First hole band in a continuum model of MoTe₂/WSe₂ at 2°

Take a moiré period of 4.5 nm and a mass of 0.6 mₑ, rounded so that a wave p = (h, j), in reciprocal vectors 60° apart, costs 165|p|² = 165(h² + hj + j²) meV. Summing over g = (1, 0), (−1, 1), (0, −1), and with illustrative couplings, one valley's holes see −30 Σ cos(g·r + 45°). K is (1/3, 1/3). With bands E₁(k) ≤ E₂(k) ≤ …, bound the first one's width W and the gap Δ = min E₂ − max E₁.

Bounds not marked as approximate are rounded outwards (lower ones down, upper ones up), scaled squared distances up and margins down. Percentages and bounds on W and Δ come from the printed numbers.

The potential is at least −63.7, so H ≥ 165|p|² − 63.7. Using that on the waves beyond a cutoff, in the Schur complement, gives a lower matrix to set against Ritz's. At Γ and ±K, combine each wave with its turns by 120°, which takes (1, 0) to (−1, 1), and by 240°, weighted by 1, ωᵐ and ω²ᵐ, with ω = exp(2πi/3). H conserves this rotation index m, and the waves with |p|² ≤ 1/3 give these small matrices:

k | m | diagonal entry | lowest level ≤ | with more waves
Γ | 0 | 0 | 0 | [−7.2, −7.1]
Γ | 1 | – | – | [148.7, 148.8]
Γ | 2 | – | – | [148.7, 148.8]
K | 0 | 55 − 30 cos 45° ≈ 33.79 | 33.8 | [30.1, 30.2]
K | 1 | 55 − 30 cos 165° ≈ 83.98 | 84.0 | [77.0, 77.1]
K | 2 | 55 − 30 cos 285° ≈ 47.24 | 47.3 | [45.6, 45.7]

Time reversal gives −K the levels of K, with m = 1 and 2 exchanged. In the whole zone |k| ≤ 1/√3, and one lower matrix serves for all levels below 137 if the omitted waves lie higher:

waves | omitted waves at least | upper − lower for E₁ and E₂ at the corners
13 | 165(√4 − 1/√3)² − 63.7 ≈ 270 | up to about 1.8
19 | 165(√7 − 1/√3)² − 63.7 ≈ 642 | up to about 0.0087

The symmetry k → −k, the rotations and a mirror with complex conjugation leave 1/12 of the zone, a triangle with corners Γ = (0, 0), M = (1/2, 0) and K = (1/3, 1/3). Cut it into cells, and let μ ≤ E₁ be the lower matrix's least eigenvalue. For any point c, μ − 165|k − c|² is concave in k, so its least value at the corners bounds the whole cell. With rounded entries, four triangles give E₁ ≥ −7.4:

corners | μ there | c | 165 × squared distance to c | least difference
Γ, (1/4, 0), (1/12, 1/12) | −7.2, 2.2, −4.0 | (0.01, 0) | 0.1, 9.6, 3.1 | −7.4
(1/12, 1/12), (1/4, 0), (1/6, 1/6) | −4.0, 2.2, 5.3 | (1/12, 1/12) | 0, 3.5, 3.5 | −4.0
(1/6, 1/6), M, K | 5.3, 22.0, 30.1 | (1/6, 1/6) | 0, 13.8, 13.8 | 5.3
(1/4, 0), M, (1/6, 1/6) | 2.2, 22.0, 5.3 | (0.25, 0.01) | 0.1, 10.0, 3.1 | 2.1

From above, freeze each cell's lowest state at its centre. Its energy is convex in k, so the corners prove E₁ ≤ 37.0:

corners | frozen state's energy there
Γ, M, (1/6, 1/6) | −5.8, 31.1, 5.6
(1/6, 1/6), (1/3, 1/12), (1/4, 1/4) | 5.8, 14.3, 20.2
(1/4, 1/4), (1/3, 1/12), K | 20.1, 15.5, 37.0
(1/3, 1/12), M, K | 17.3, 24.1, 35.9

E₂ is bounded from below like E₁, after adding to the lower matrix a large multiple of the projector on the centre's lowest state, which has rank one. Conversely, E₁ ≤ −7.169 at Γ, E₁ ≥ 30.143 at K and E₂ ≤ 45.532 at M, so Δ ≤ 15.389 and W ≥ 37.312. The slack is the distance to that, as a share of it. Now bisect the worst cell repeatedly, each half keeping its parent's bound if that is better. Here the corner values and distances aren't rounded.

triangles, at most | min E₁ ≥ | max E₁ ≤ | min E₂ ≥ | W ≤ | slack | time
4 | −7.2 | 37.0 | 38.6 | 44.2 | 18% | 78 ms
16 | −7.19 | 30.54 | 44.04 | 37.73 | 1.1% | 0.2 s
64 | −7.189 | 30.150 | 45.525 | 37.339 | 0.072% | 1.0 s

So 37.312 ≤ W ≤ 37.339 and 15.375 ≤ Δ ≤ 15.389 meV. The band is isolated, with Δ/W ≥ 0.41, and has m = 0, 0 and 0 at Γ, K and −K.

As the amplitude varies from its 30 meV, these are the lowest state's m and the least margin by which it lies below the next:

amplitude | Γ | K | −K
2 | 0, by 163 | 0, by 0.90 | 0, by 0.90
6 | 0, by 159 | 0, by 2.7 | 0, by 2.7
20 | 0, by 148 | 0, by 9.9 | 0, by 9.9
60 | 0, by 133 | 0, by 34 | 0, by 34